Two-sided bounds on the four lowest ¹S levels of Si¹²⁺

Two electrons move in continuous space around a fixed nucleus of charge 14. In atomic units,
H = p₁²/2 + p₂²/2 − 14/r₁ − 14/r₂ + 1/r₁₂.
The ¹S sector has L = 0, even parity and symmetry in the positions of 1 and 2. Its continuum starts at E∞ = −98, the 1s energy of Si¹³⁺. Enclose its lowest levels E₁ ≤ E₂ ≤ E₃ ≤ E₄, relative to the binding energies Bₖ = E∞ − Eₖ.

Bounds and the final ranges are rounded outwards (lower ends down, upper ends up). Gaps, shortfalls and percentages in the text come from the printed numbers, unless stated otherwise.

Dropping the repulsion. Removing the positive term 1/r₁₂ lowers every level and leaves the hydrogenic energies −98/n₁² − 98/n₂², of which those with both particles above 1s lie in the continuum. So E₁ ≥ −196.00 (1s²), E₂ ≥ −122.50 (1s2s), E₃ ≥ −108.89 (1s3s), E₄ ≥ −104.13 (1s4s) and E₅ ≥ −101.92 (1s5s). These products are symmetrized. The radial functions begin 1s ∝ exp(−14r), 2s ∝ (1 − 7r) exp(−7r), 3s ∝ (1 − (28/3)r + 14.5r²) exp(−(14/3)r) and 4s ∝ (1 − 10.5r + 24.5r² − 14.3r³) exp(−3.5r).

Bazley's projection. Part of the repulsion can be put back: summed over the lowest j of these states, Cauchy–Schwarz gives 1/r₁₂ ≥ Σ |m⟩(D⁻¹)ₘₙ⟨n| with Dₘₙ = ⟨m|r₁₂|n⟩. For 1s², 1s2s, 1s3s and 1s4s,
D ≈ [0.156, −0.0455, −0.0192, −0.0115; −0.0455, 0.441, −0.130, −0.0549; −0.0192, −0.130, 0.971, −0.270; −0.0115, −0.0549, −0.270, 1.72],
D⁻¹ ≈ [6.68, 0.782, 0.268, 0.112; 0.782, 2.48, 0.388, 0.145; 0.268, 0.388, 1.14, 0.193; 0.112, 0.145, 0.193, 0.617],
whose diagonal keeps 76%, 76%, 78% and 73% of their mean repulsions 8.75, 3.25, 1.47 and 0.840. Adding such a matrix, unrounded, to the j energies and diagonalizing gives the bounds below, for some of the j tried. States left out keep their energies, and are named in brackets where they set a bound.
j | up to | E₁ ≥ | E₂ ≥ | E₃ ≥ | E₄ ≥ | E₅ ≥
1 | 1s² | −189.61 | −122.50 (1s2s) | −108.89 (1s3s) | −104.13 (1s4s) | −101.92 (1s5s)
2 | 1s2s | −189.41 | −120.16 | −108.89 (1s3s) | −104.13 (1s4s) | −101.92 (1s5s)
4 | 1s4s | −189.35 | −120.03 | −107.75 | −103.50 | −101.92 (1s5s)
5 | 1s5s | −189.34 | −120.01 | −107.73 | −103.47 | −101.52
6 | 1s6s | −189.33 | −120.01 | −107.72 | −103.46 | −101.49
16 | 1s16s | −189.32 | −119.99 | −107.71 | −103.44 | −101.47

Temple and Lehmann. Take the bound on E₅ as ρ = −101.47. No level lies between E₄ and ρ, so (H − E₄)(H + 101.47) ≥ 0. Any ψ with ⟨H⟩ < −101.47 and variance σ² then gives E₄ ≥ ⟨H⟩ − σ²/(−101.47 − ⟨H⟩). Temple's bound uses the fourth Rayleigh–Ritz function, and Lehmann's the function that maximizes the right-hand side, among
ψ = P(Ω) exp(−14r₁ − 3.2r₂) + P(Ω − 2) exp(−16r₁ − 16r₂) + (1 ↔ 2),
where each P(n) is any polynomial of degree n in r₁, r₂, r₁₂ (absent for n < 0). For φ = exp(−14r₁ − 3.2r₂), with θᵢ the angle at particle i,
Hφ/φ ≈ −103.12 − 10.8/r₂ + 1/r₁₂,
[H, r₁₂]φ/φ ≈ −2/r₁₂ + 14 cos θ₁ + 3.2 cos θ₂,
so a factor 1 + 0.5r₁₂ cancels φ's pole at r₁₂ = 0. The table gives the Ritz upper bound, that function's variance, the two lower bounds, and the gap from Lehmann to Ritz.
Ω | terms | Ritz | σ² | Temple | Lehmann | gap/B₄ | seconds
1 | 4 | −4.5 | 31500 | – | – | – | 0.02
2 | 11 | −84.9 | 9130 | – | – | – | 0.03
3 | 23 | −103.310 | 0.474 | −103.57 | −103.358 | 0.0090 | 0.07
4 | 42 | −103.3135 | 0.0297 | −103.330 | −103.3209 | 0.0014 | 0.2
5 | 69 | −103.31359 | 0.00541 | −103.3166 | −103.3151 | 2.8e-4 | 0.4
7 | 154 | −103.31360 | 4.92e-4 | −103.31387 | −103.31373 | 2.4e-5 | 2
9 | 290 | −103.3136017 | 1.12e-4 | −103.313663 | −103.313629 | 5.1e-6 | 7
Up to Ω = 2 the Ritz value exceeds −101.47, so no lower bound is given. At Ω = 3, by the unrounded values, Lehmann gives up about 7.5e-4 in ⟨H⟩ to cut σ² from 0.474 to 0.0870. Interval arithmetic certifies −103.313629 ≤ E₄ ≤ −103.3136017, and the upper bound gives the scale B₄ ≈ 5.314.

A certificate of 11 terms:
ψ = (1 − 10.26r₂ − 0.1427r₁₂ + 22.9r₂² + 0.1669r₁₂² − 12.54r₂³ − 0.08477r₂r₁₂²) exp(−14r₁ − 3.2r₂) + (0.1447 + 0.6946r₁₂ + 3.553r₂r₁₂ − 1.402r₁₂²) exp(−16r₁ − 16r₂) + (1 ↔ 2)
has ⟨H⟩ ≈ −103.3099 and σ² ≈ 0.0709. Subtracting 0.0709/1.8399 gives E₄ ≥ −103.349, which is 0.0067 B₄ short of the upper bound. Refitting without each term in turn, with unrounded coefficients, multiplies the shortfall by 92, 97, 2.0, 110, 1.6, 120, 1.3, 5.7, 8.2, 1.3, 1.8.

Where the slack in E₄ is. By quadrature, each range of the larger distance holds these shares of the Ritz function's probability and variance:
max(r₁, r₂) | probability at Ω = 5 | σ² at Ω = 3 | σ² at Ω = 5
below 0.04 | < 0.1% | 26.3% | 21.7%
0.04 to 0.3 | 2.2% | 65.7% | 62.3%
0.3 to 2 | 55.8% | 7.3% | 15.1%
2 to 5 | 42.0% | 0.7% | 0.9%
above 5 | < 0.1% | < 0.1% | < 0.1%

Level 3. The lower bound on E₄, rounded down, now serves as ρ = −103.32, with
ψ = P(Ω) exp(−14r₁ − 5.6r₂) + P(Ω − 2) exp(−21r₁ − 21r₂) + (1 ↔ 2). Its first term has Hφ/φ ≈ −113.68 − 8.4/r₂ + 1/r₁₂.
Ω | terms | Ritz | σ² | Temple | Lehmann | gap/B₃ | seconds
1 | 4 | −16.8 | 17800 | – | – | – | 0.02
2 | 11 | −106.099 | 244 | −194 | −120 | 1.5 | 0.04
3 | 23 | −107.390 | 17.9 | −111.8 | −107.61 | 0.023 | 0.08
4 | 42 | −107.461 | 1.50 | −107.83 | −107.474 | 0.0014 | 0.2
5 | 69 | −107.46443 | 0.0494 | −107.477 | −107.46526 | 8.8e-5 | 0.5
7 | 154 | −107.464521 | 2.86e-4 | −107.464591 | −107.464551 | 3.2e-6 | 2
9 | 290 | −107.4645218 | 4.30e-5 | −107.464533 | −107.4645264 | 4.9e-7 | 8
Up to Ω = 1 the Ritz value exceeds −103.32, so no lower bound is given. At Ω = 3, by the unrounded values, Lehmann gives up about 0.067 in ⟨H⟩ to cut σ² from 17.9 to 1.14. So −107.4645264 ≤ E₃ ≤ −107.4645218, and the upper bound gives the scale B₃ ≈ 9.465.

A certificate of 10 terms:
ψ = (1 − 8.04r₂ + 6.49r₂² − 0.469r₂r₁₂ + 0.731r₂²r₁₂ + 17.5r₂⁴) exp(−14r₁ − 5.6r₂) + (0.431r₁₂ − 3.6r₁r₂ + 10.4r₂r₁₂ − 2.77r₁₂²) exp(−21r₁ − 21r₂) + (1 ↔ 2)
has ⟨H⟩ ≈ −107.4455 and σ² ≈ 0.277. Subtracting 0.277/4.1255 gives E₃ ≥ −107.513, which is 0.0051 B₃ short of the upper bound. Refitted without each term in turn, the shortfall grows by factors of 95, 72, 15, 1.7, 1.4, 210, 2.2, 1.4, 2.3, 1.8.

What mattered for E₃. With the space at Ω = 5 restricted in one way at a time, the unrounded bounds lie this far from the unrounded Ritz value at Ω = 9, in units of B₃:
restriction | terms | Ritz above | Lehmann below
full space | 69 | 9.3e-6 | 7.7e-5
without exp(−21r₁ − 21r₂) | 56 | 3.1e-5 | 0.0014
no r₁₂ in P | 27 | 2.1e-4 | 0.029
even powers of r₁₂ in P | 42 | 5.0e-5 | 0.022
P linear in r₁₂ | 46 | 1.5e-5 | 0.0023
P quadratic in r₁₂ | 58 | 9.7e-6 | 2.7e-4
exact cusps for each exponential | 44 | 4.4e-5 | 3.2e-4

Level 2. The lower bound on E₃, rounded down, now serves as ρ = −107.5, with
ψ = P(Ω) exp(−14r₁ − 8.5r₂) + P(Ω − 2) exp(−27r₁ − 27r₂) + (1 ↔ 2). Its first term has Hφ/φ ≈ −134.125 − 5.5/r₂ + 1/r₁₂.
Ω | terms | Ritz | σ² | Temple | Lehmann | gap/B₂ | seconds
1 | 4 | −117 | 259 | −145 | −139 | 1.0 | 0.02
2 | 11 | −119.27 | 32.7 | −122.1 | −119.59 | 0.015 | 0.04
3 | 23 | −119.364 | 1.96 | −119.53 | −119.387 | 0.0011 | 0.08
4 | 42 | −119.36823 | 0.0806 | −119.3751 | −119.3711 | 1.3e-4 | 0.2
5 | 69 | −119.36830 | 0.00987 | −119.36914 | −119.36869 | 1.8e-5 | 0.5
7 | 154 | −119.3683063 | 2.48e-4 | −119.368328 | −119.368317 | 5.0e-7 | 2
9 | 290 | −119.36830638 | 3.15e-5 | −119.3683091 | −119.3683076 | 5.7e-8 | 8
At Ω = 2, by the unrounded values, Lehmann gives up about 0.11 in ⟨H⟩ to cut σ² from 32.7 to 4.85. So −119.3683076 ≤ E₂ ≤ −119.36830638, and the upper bound gives the scale B₂ ≈ 21.37.

A certificate of 9 terms:
ψ = (1 − 5.1r₂ − 0.19r₁ + 0.34r₁₂ − 9.9r₂² − 1.1r₁₂² − 12r₂²r₁₂ + 6.8r₂r₁₂² − 25r₂⁴) exp(−14r₁ − 8.5r₂) + (1 ↔ 2)
has ⟨H⟩ ≈ −119.346 and σ² ≈ 1.49. Subtracting 1.49/11.846 gives E₂ ≥ −119.48, which is 0.0052 B₂ short of the upper bound. Refitted without each term in turn, the shortfall grows by factors of 72, 34, 1.7, 4.8, 8.4, 2.0, 2.1, 1.9, 2.6.

Lehmann's bound on E₂ at Ω = 5, with other proved values of ρ, each rounded down, and its shortfall from the upper bound −119.36830638:
level that ρ bounds, and how | ρ | E₂ ≥ | shortfall/B₂
E₃, no repulsion | −108.9 | −119.36875 | 2.1e-5
E₃, Bazley, j = 16 | −107.8 | −119.36870 | 1.8e-5
E₃, as above | −107.5 | −119.36869 | 1.8e-5
Lehmann's method can also skip a level. Bazley gives E₄ ≥ −103.5, and if (H − E)(H + 103.5) is negative on a two-dimensional space, then two levels lie in between, so E₂ > E. At Ω = 5 that gives E₂ ≥ −119.36859, and cuts the shortfall from 1.8e-5 to 1.3e-5 B₂.

Level 1. The lower bound on E₂, rounded down, now serves as ρ = −119.4, with
ψ = P(Ω) exp(−14r₁ − 17r₂) + P(Ω − 2) exp(−37r₁ − 37r₂) + (1 ↔ 2). Its first term has Hφ/φ ≈ −242.5 + 3/r₂ + 1/r₁₂.
Ω | terms | Ritz | σ² | Temple | Lehmann | gap/B₁ | seconds
0 | 1 | −184 | 1560 | −209 | −209 | 0.28 | 0.01
1 | 4 | −187.339 | 58.6 | −188.21 | −187.60 | 0.0029 | 0.01
2 | 11 | −187.4063 | 1.71 | −187.432 | −187.4145 | 9.2e-5 | 0.03
3 | 23 | −187.40699 | 0.227 | −187.4104 | −187.4087 | 1.9e-5 | 0.08
5 | 69 | −187.407048 | 0.00626 | −187.407141 | −187.407099 | 5.7e-7 | 0.5
7 | 154 | −187.40704998 | 1.60e-4 | −187.4070524 | −187.4070513 | 1.5e-8 | 2
So −187.4070513 ≤ E₁ ≤ −187.40704998, and the upper bound gives the scale B₁ ≈ 89.41.

A certificate of 8 terms:
ψ = (1 + 2.9r₁ + 0.45r₁₂ + 8.7r₁r₂ + 2.4r₂r₁₂ − 1.8r₁₂² + 2.3r₁r₂² + 1.9r₁₂³) exp(−14r₁ − 17r₂) + (1 ↔ 2)
has ⟨H⟩ ≈ −187.40335 and σ² ≈ 0.672. Subtracting 0.672/68.00335 gives E₁ ≥ −187.4133, which is 7.0e-5 B₁ short of the upper bound. Refitted without each term in turn, the shortfall grows by factors of 6000, 350, 21, 34, 4.3, 6.1, 1.1, 1.8.

Uncertified moments of three trial functions for E₁, where a cusp is the mean logarithmic slope of ψ at contact:
function | Ritz, Ω = 2 | Lehmann, Ω = 2 | Ritz, Ω = 7
⟨r₁⟩ = ⟨r₂⟩ | 0.1101 | 0.1097 | 0.1101
⟨r₁₂⟩ | 0.1616 | 0.1610 | 0.1617
⟨1/r₁₂⟩ | 8.438 | 8.460 | 8.437
cusp in r₁ (Kato's value: −14) | −13.98 | −14.01 | −14.00
cusp in r₁₂ (Kato's value: 0.5) | 0.387 | 0.448 | 0.499

Larger spaces. Extra terms can go into a higher degree, or into tighter exponentials. With each ρ unchanged:
level | added to ψ | Ω | terms | Ritz | Lehmann | gap/Bₖ | seconds
E₁ | none | 11 | 489 | −187.407049998 | −187.407050034 | 4.0e-10 | 10
E₁ | P(Ω − 3) exp(−110r₁ − 110r₂) | 10 | 451 | −187.4070499986 | −187.4070499998 | 1.3e-11 | 10
E₁ | P(Ω − 3) exp(−110r₁ − 110r₂) + P(Ω − 4) exp(−330r₁ − 330r₂) | 12 | 836 | −187.407049998662 | −187.407049998676 | 1.6e-13 | 50
E₂ | none | 11 | 489 | −119.36830638 | −119.36830670 | 1.5e-8 | 30
E₂ | P(Ω − 3) exp(−81r₁ − 81r₂) | 10 | 451 | −119.368306383 | −119.368306394 | 5.1e-10 | 20
E₂ | P(Ω − 3) exp(−81r₁ − 81r₂) + P(Ω − 4) exp(−240r₁ − 240r₂) | 12 | 836 | −119.36830638385 | −119.36830638399 | 6.6e-12 | 100
E₃ | none | 11 | 489 | −107.4645218 | −107.4645232 | 1.5e-7 | 20
E₃ | P(Ω − 3) exp(−63r₁ − 63r₂) | 10 | 451 | −107.464521815 | −107.464521840 | 2.6e-9 | 20
E₃ | P(Ω − 3) exp(−63r₁ − 63r₂) + P(Ω − 4) exp(−190r₁ − 190r₂) | 12 | 836 | −107.46452181577 | −107.46452181605 | 3.0e-11 | 70
E₄ | none | 11 | 489 | −103.3136017 | −103.3136100 | 1.6e-6 | 20
E₄ | P(Ω − 3) exp(−48r₁ − 48r₂) | 10 | 451 | −103.313601723 | −103.313601809 | 1.6e-8 | 10
E₄ | P(Ω − 3) exp(−48r₁ − 48r₂) + P(Ω − 4) exp(−140r₁ − 140r₂) | 12 | 836 | −103.31360172352 | −103.31360172435 | 1.6e-10 | 60
Each level's first gap divided by its second is 31 for E₁, 29 for E₂, 58 for E₃ and 100 for E₄. The best bounds are −187.407049998676 ≤ E₁ ≤ −187.407049998662, −119.36830638399 ≤ E₂ ≤ −119.36830638385, −107.46452181605 ≤ E₃ ≤ −107.46452181577 and −103.31360172435 ≤ E₄ ≤ −103.31360172352.

Bazley's slack. At j = 16, with an eigenvector of about 1.00 1s² − 0.012 1s2s − 0.0037 1s3s − 0.0018 1s4s + …, the bound E₁ ≥ −189.32 falls short of the best upper bound by 0.021 B₁. By the unrounded bounds, adding the single state 2s² recovers 0.13% of the shortfall, 2p² 0.46%, 2s3s 0.029%, 2p3p 0.14%, 3s² 0.0022% and 3p² 0.016%. These gains needn't add, and these states together recover 1.2%.

What follows. Far out, the outer electron feels −13/r, so B = 84.5/ν² defines an effective quantum number ν. One unit of energy is about 27.211 eV, and the approximate values come from the lower ends. The last 3 columns show how far each lower bound falls short of the best upper one, divided by that level's scale.
k | Bₖ | ≈ Bₖ in eV | ν | no repulsion | Bazley | Lehmann
1 | 89.407049998662 to 89.407049998676 | 2430 | 0.972 to 0.973 | 0.096 | 0.021 | 1.6e-13
2 | 21.36830638385 to 21.36830638399 | 581 | 1.988 to 1.989 | 0.15 | 0.029 | 6.6e-12
3 | 9.46452181577 to 9.46452181605 | 258 | 2.987 to 2.988 | 0.15 | 0.026 | 3.0e-11
4 | 5.31360172352 to 5.31360172435 | 145 | 3.987 to 3.988 | 0.15 | 0.024 | 1.6e-10